Local energies of the spin-½ Ising chain with a field along x and a field along z

Each site n ∈ ℤ has a spin Sₙ of length ½ (ħ = 1), and

H = Σₙ [SᶻₙSᶻₙ₊₁ − 0.5 Sˣₙ − 0.25 Sᶻₙ].

Bound the ground-state energy per site, e, by Barta's inequality with Jastrow functions.

Bounds are rounded outwards (lower ones down, upper ones and ⟨H⟩ up), but a fraction's decimal after ≈ is rounded to the nearest. Gaps come from the printed bounds.

No off-diagonal element in the z basis is positive. The ground state is then nonnegative, so for any ψ > 0, e is an average of the local energy Hψ/ψ per site over configurations, and at least its minimum.

For ψ = 1 the local energy is −0.125 on the repeated pattern ↑, 0.125 on ↓, −0.5 on ↑↓, −0.375 on ↑↑↓ and −0.3125 on ↑↑↑↓, and a search of all patterns finds nothing lower than −0.5.

For ψ = Πₙ u^(Sᶻₙ) v^(2 SᶻₙSᶻₙ₊₁), lowering Sᶻₙ multiplies ψ by u⁻¹ v^(−2Sᶻₙ₋₁ − 2Sᶻₙ₊₁) (with the values before the move).

pattern | local energy | at u = 5/4, v = 2/3
↑ | 0.125 − 0.25u⁻¹v⁻² | −0.3250
↓ | 0.375 − 0.25uv⁻² | −0.3281
↑↓ | −0.25 − 0.125(u⁻¹v² + uv²) | −0.3639
↑↑↓ | −0.125 − (1/6)u⁻¹ − (1/12)uv² | −0.3046

Each piece of the local energy depends on at most three consecutive spins, so a configuration is a path through overlapping words, and the lowest is a cycle. The table shows a few, including the lowest from a search of them all, the pattern ↑↓, so e ≥ −131/360 ≈ −0.3639. In units of 1/2880, the pieces that depend on a word's last spin and on none later add up to −936 on ↑↑↑, −936 on ↑↑↓, −1480 on ↑↓↑, 180 on ↑↓↓, −216 on ↓↑↑, −616 on ↓↑↓, −1980 on ↓↓↑, −945 on ↓↓↓. With V equal to −320 on ↑↑, −432 on ↑↓, 0 on ↓↑, −932 on ↓↓, adding V(word without its first spin) − V(word without its last) brings each to −1048 or more.

For ψ = Πₙ u^(Sᶻₙ) v^(2 SᶻₙSᶻₙ₊₁) w^(2 SᶻₙSᶻₙ₊₂), lowering Sᶻₙ multiplies ψ by u⁻¹ v^(−2Sᶻₙ₋₁ − 2Sᶻₙ₊₁) w^(−2Sᶻₙ₋₂ − 2Sᶻₙ₊₂).

pattern | local energy | at u = 17/14, v = 15/23, w = 19/17
↑ | 0.125 − 0.25u⁻¹v⁻²w⁻² | −0.2625
↓ | 0.375 − 0.25uv⁻²w⁻² | −0.1964
↑↓ | −0.25 − 0.125(u⁻¹v²w⁻² + uv²w⁻²) | −0.33673
↑↑↓ | −0.125 − (1/6)u⁻¹ − (1/12)uv²w² | −0.3160
↑↑↑↓ | −0.0625 − 0.0625(u⁻¹v⁻²w² + uv²w²) − 0.125u⁻¹w⁻² | −0.3364
↑↑↑↓↓↓ | 1/12 − (1/24)(u⁻¹v⁻²w² + uv⁻²w²) − (1/12)(u⁻¹ + u) | −0.3358

With words of five spins, the search finds no cycle below the pattern ↑↓, so e ≥ −0.3368.

A matrix-product state of bond dimension 32 gives e ≤ −0.3231. Each row below optimizes one factor for every product of z components of its type. The factors printed above were simplified, so a row of the same type can do better. A gap is the distance to −0.3231 as a fraction of |e| ≈ 0.3231.

products | factors | e ≥ | gap | some lowest patterns | ⟨H⟩ in ψ | time
one site | 1 | −0.5 | 55% | ↑↓ | −0.24999 | 0.01 s
pairs, distance ≤ 1 | 2 | −0.358 | 11% | ↑, ↓, ↑↓ | −0.3167 | 0.01 s
pairs, distance ≤ 2 | 3 | −0.3366 | 4.2% | ↑↓, ↑↑↑↓, ↑↑↑↓↓↓ | −0.3209 | 0.01 s
pairs, distance ≤ 3 | 4 | −0.334 | 3.4% | ↑↓, ↑↑↑↓, ↑↑↓↓ | −0.3213 | 0.03 s
pairs, distance ≤ 4 | 5 | −0.3315 | 2.6% | ↑↓, ↑↑↓, ↑↑↑↓ | −0.3216 | 0.02 s
pairs, distance ≤ 5 | 6 | −0.3312 | 2.5% | ↑↓, ↑↑↓, ↑↑↑↓↑↓ | −0.3213 | 0.06 s
pairs, distance ≤ 6 | 7 | −0.3309 | 2.4% | ↑↓, ↑↑↓, ↑↑↑↓ | not computed | 0.1 s
degree ≤ 4, distance ≤ 4 | 15 | −0.3276 | 1.4% | ↑, ↑↓, ↑↑↓ | −0.32256 | 0.08 s
degree ≤ 4, distance ≤ 5 | 26 | −0.3266 | 1.1% | ↑↓, ↑↑↓, ↑↓↓ | −0.32276 | 0.7 s

So local energies and that state give −0.3266 ≤ e ≤ −0.3231. The lower bound comes from the optimized factors of the row “degree ≤ 4, distance ≤ 5”, by a separate certificate that is not printed. For comparison, locally translation-invariant density matrices on six spins give e ≥ −0.3265 (0.2 s). Altogether, with those density matrices, −0.3265 ≤ e ≤ −0.3231.